Three proposed lower bounds for Be₂⁷⁺ at R = 0.15

In atomic units and in the continuum, h = −∇²/2 − 4/r₁ − 4/r₂, with the centres fixed 0.15 apart. E is its lowest level.
Test these claims.
(a) Each centre binds the electron by at most its own 1s energy, so E ≥ −8 − 8.
(b) exp(−4r₁ − 4r₂) has the local energy −16 − 16·cos θ, with θ the angle at the electron. Where r₁ = r₂ = 0.15, θ = 60°, and the electron is mostly closer, so E ≥ −16 − 8.
(c) Give the centres 2/3 and 1/3 of the kinetic energy: E ≥ −8/(2/3) − 8/(1/3).

Final and intermediate bounds are rounded outwards (lower ones down, upper ones up), with their coefficients and those of P rounded in the safe direction. Gaps come from the printed bounds.

1. A bound that holds. Put ξ = (r₁ + r₂)/0.15, η = (r₂ − r₁)/0.15, x = η² and ψ = (ξ + c)^σ·e^(−pξ)P(x), with σ = 1.2/(2p) − 1. Then hψ/ψ + 2p²/0.15² = (GP/P − f)/(2r₁r₂), where y = 1/(ξ + c),
f = σ[2pc + σ + 1 − 2(p(c² − 1) + cσ)y + (σ − 1)(c² − 1)y²] and GP = (1 − x)(p²P − 2P′ − 4xP″) + 4xP′.
By Barta's inequality, P > 0 and GP ≥ P·max f prove that h is at least −2p²/R², with R the distance between the centres. P comes from the power series, and a polynomial is nonnegative on [0, 1] if its coefficients' running sums are.
At p = 0.55, σ = 1.2/1.1 − 1 ≈ 0.090909, and c = 0.94 gives f ≤ 0.1932 − 0.0038y + 0.0097y² ≤ 0.1939 for 0 < y ≤ 1/1.94.
P = 1 + 0.054x has GP − 0.1939P = 0.0006 + 0.0273644x − 0.016335x², with running sums 0.0006, 0.0279644, 0.0116294.
So E ≥ −2·0.55²/0.15² = −242/9 ≥ −26.889.

2. A trial state. Take e^(−0.52ξ)Y with Y = 1 + 0.05η². The volume element is (ξ² − η²)dξ dη. So for charges Z₁ and Z₂ and a decay rate w in ξ, ⟨h⟩ = 2⟨w²(ξ² − 1) + (1 − η²)Y′²/Y² − R(Z₁ + Z₂)ξ − R(Z₁ − Z₂)η⟩/(R²⟨ξ² − η²⟩), with separate averages over ξ and η. The weight e^(−1.04ξ) on ξ > 1 gives ⟨ξ⟩ = 51/26 and ⟨ξ²⟩ = 1613/338. Also
Y² = 1 + 0.1η² + 0.0025η⁴ and (1 − η²)Y′² = 0.01η² − 0.01η⁴.
The weight Y² has mean 6203/6000 on |η| < 1, and gives ⟨η²⟩ = 14855/43421 and ⟨(1 − η²)Y′²/Y²⟩ = 8/6203. So
⟨h⟩ ≈ 2(0.52²·3.77219 + 0.00128970 − 1.2·1.96154)/(0.15²(4.77219 − 0.342116)), and ⟨h⟩ ≤ −26.737.

3. The claims.
(a) comes to −16, and is false: the trial state lies at least 10.737 below it. Each 1s energy uses the whole kinetic energy, and h has it only once.
(b) comes to −24, and is false: the trial state lies at least 2.737 below it. Barta's bound needs the least local energy anywhere, however unlikely the place. On the axis beyond either centre θ = 0, which gives −32.
(c) comes to −36, and is sound. The best share for the first is 1/2, which gives −32.

Result: −26.889 ≤ E ≤ −26.737. Relative to the trial state's total binding, 26.737, the gaps are 0.57% (local energy) and 34.6% (claim (c)).